Second-order bounds on the dipole moment μ_y of thioacetamide

Thioacetamide, C₂H₅NS, has the SMILES CC(N)=S, whose order numbers its heavy atoms. The conformer taken has these (x, y, z) in Å and their images under x → −x: C1 (0, −0.55, 0.96), C2 (0, 0.58, −0.04), N3 (0, 0.19, −1.33), S4 (0, 2.15, 0.39), H on C1 (0, −1.54, 0.48), H on C1 (−0.88, −0.47, 1.60), H on N3 (0, −0.78, −1.60), H on N3 (0, 0.89, −2.06). Ĥ is the Coulomb Hamiltonian of 24 electrons (16 more are frozen) in 14 orbitals: 8a′² 9a′² 10a′² 11a′² 12a′² 13a′² 2a″² 14a′² 3a″² 15a′² 4a″² 16a′² of Hartree–Fock (RHF) in cc-pVDZ, and the lowest 2 of the 9 virtual combinations closest to the STO-3G space. Its rounded integrals define a finite-basis problem, not the continuum one. Energies are in Eh, with totals counted from E(RHF) = −530.640 Eh. The Fock levels are 8a′ −1.266 (52% on N3), 9a′ −1.043 (27% on C1), 10a′ −0.951 (35% on S4), 11a′ −0.790 (39% on N3), 12a′ −0.728 (51% on N3), 13a′ −0.628 (33% on C1), 2a″ −0.605 (42% on C1), 14a′ −0.563 (45% on C1), 3a″ −0.505 (57% on N3), 15a′ −0.494 (57% on S4), 4a″ −0.329 (72% on S4), 16a′ −0.317 (94% on S4), 5a″ 0.212 (60% on C2) and 17a′ 0.490 (39% on S4). Percentages are uncertified weights of orbitals on atoms and, below, of vectors in excitations i → a of the RHF determinant (only the largest are listed).

ψ is the lowest of 1665 ¹A′ states (in Cs), and A is the dipole moment μ_y, Σqy over all charges q, about the centre of nuclear charge (in D). Operators are projected on these states. Enclose ⟨A⟩ in ψ with a width quadratic in the error of the trial states φ: Ritz vectors in the Hartree–Fock determinant's Krylov spaces. A sharp floor under the second level may be used. Bounds are rounded outwards. Widths are taken from the printed bounds; other table entries, intermediate steps and diagnostics use unrounded values.

As exceptions, shares of the width and ratios quoted in the text come from the printed numbers. The bound s on the sine of φ's angle to ψ is rounded up.

The one-electron matrix of A has the rounded eigenvalues −8.57, −5.99, −5.98, −3.01, 0.6, 1.26, 1.28, 2.7, 3.13, 4.21, 6.2, 6.4, 6.51, 10.07, and the frozen electrons add −40.94. Filling the unrounded ones from either end with 12 pairs gives A₋ = −36.5 ≤ A ≤ A₊ = 25.9. The second ¹A′ level (87% 4a″ → 5a″), rounded down, is β = 0.254. A verified Cholesky factorization of Ĥ − β plus a rank-one term proves that only ψ lies below it (this step needs the whole matrix, and is not timed below). Let E and a be the means in φ, r = (Ĥ − E)φ, σ = ‖r‖ and f = (A − a)φ. By Temple and Eckart, the sine of φ's angle to ψ is at most s = σ/√(σ² + (β − E)²).

For x ⊥ φ, subtracting [Ĥ, |x⟩⟨φ| − |φ⟩⟨x|] from A leaves ⟨A⟩ unchanged since ψ is an eigenstate (the hypervirial theorem). In φ, the mean becomes a′ = a − 2⟨r, x⟩ and the spread ρ = ‖f − Kx‖, where K is Ĥ − E projected off φ. Splitting ψ along and across φ then puts ⟨A⟩ between a′ ∓ 2sρ + s²(A∓ − a′ ∓ 2σ‖x‖), and solving Kx ≈ f removes the term linear in s.

Krylov 6 has E = −0.0324 and σ = 0.01445, so s = 0.01445/√(0.01445² + 0.2864²) ≈ 0.0504. It has a = −4.096, ‖f‖ = 5.896 and ⟨r, f⟩ = −0.0181. On f, K has mean 0.61921 and root mean square 0.67104, so the best multiple is x = (0.61921/0.67104²) f = 1.38 f, with ρ = 5.896×√(1 − (0.61921/0.67104)²) ≈ 2.27. With x minimizing ρ among m vectors f, Kf, …:
m | ms | ρ | ‖x‖ | a′ | 2sρ | lower | upper
0 | – | 5.90 | 0 | −4.096 | 0.594 | −4.8 | −3.4
1 | 6 | 2.27 | 8.11 | −4.046 | 0.229 | −4.36 | −3.74
2 | 17 | 1.67 | 9.47 | −4.030 | 0.168 | −4.29 | −3.78
4 | 29 | 0.770 | 12.0 | −3.991 | 0.0776 | −4.16 | −3.83
8 | 43 | 0.0653 | 13.1 | −3.973 | 0.00658 | −4.07 | −3.88
16 | 64 | 0.000574 | 13.2 | −3.973 | 5.78×10⁻⁵ | −4.06 | −3.89

At m = 8 the bounds are −3.973 − 0.00658 − 0.00254×(32.53 + 0.38) and −3.973 + 0.00658 + 0.00254×(29.87 + 0.38). The two terms in ρ are then 6.9% of the width, against 85% at m = 0. The last x is 78% 4a″ → 5a″ and 11% 15a′ → 17a′, and its largest contributions to a′ − a are 0.13 (4a″ → 5a″) and −0.015 (15a′ → 17a′).

Diagonalization gives −3.9717, from which these errors are counted. Each row uses the first m within 15% of its best width, and the last column divides its width by 0.447, the distance from RHF's −4.419 to the uncertified true −3.972 (A₋ or A₊ marks a bound no better than that):
φ | dimension | σ | s | error of a | of the last a′ | width at m = 0 | m used | lower | upper | relative width
RHF | 1 | 0.210 | 0.638 | −0.45 | 0.0041 | 43 | 2 | −22 | 13 | 78
Krylov 2 | 2 | 0.0831 | 0.284 | −0.39 | 0.0089 | 13 | 8 | −6.9 | −1.3 | 13
Krylov 4 | 4 | 0.0288 | 0.101 | −0.25 | −0.0013 | 3.1 | 8 | −4.33 | −3.65 | 1.5
Krylov 6 | 6 | 0.0144 | 0.0504 | −0.12 | −0.0013 | 1.4 | 8 | −4.07 | −3.88 | 0.43
Krylov 8 | 8 | 0.00672 | 0.0235 | −0.045 | −0.00015 | 0.60 | 16 | −3.990 | −3.955 | 0.078
Krylov 12 | 12 | 0.00119 | 0.00416 | −0.0050 | 2.1×10⁻⁶ | 0.10 | 16 | −3.9723 | −3.9711 | 0.0027

From Krylov 2 to Krylov 12, s falls 68-fold, the plain width 130-fold and the corrected one 4700-fold. The RHF value, −4.41934, is first excluded by Krylov 4, and Krylov 12 proves that correlation in this space raises ⟨A⟩ by 0.4470 to 0.4483 D. ⟨A⟩ is negative, as Krylov 2 is the first to prove. Of the uncertified shift, 0.447, changes of occupation (chiefly 3a″ −0.009, 15a′ −0.009, 4a″ −0.027, 5a″ +0.043 and 17a′ +0.015) supply 0.064. The other 0.383 is off-diagonal, A_pq times the density matrix, with its largest terms from 4a″–5a″ (2×3.13×0.0547 ≈ 0.34) and 15a′–17a′ (2×3.13×(−0.0133) ≈ −0.083).

Changing C2–S4 from 1.63 Å (moving its two sides rigidly), with new orbitals, Krylov 12 gives:
C2–S4 | RHF | range | s | m | ρ | a′ | lower | upper
1.40 Å | −3.1 | [−30.6, 27.9] | 0.0012 | 16 | 0.00030 | −2.895357 | −2.895394 | −2.895316
1.90 Å | −5.81 | [−44.8, 23.1] | 0.015 | 16 | 0.0021 | −5.290 | −5.299 | −5.284
2.20 Å | −6.44 | [−48.5, 25] | 0.033 | 16 | 0.0043 | −6.356 | −6.403 | −6.321
2.60 Å | −5.78 | [−53, 28.2] | 0.082 | 8 | 0.22 | −6.39 | −6.75 | −6.12

So ⟨A⟩ falls at each step up to 2.20 Å.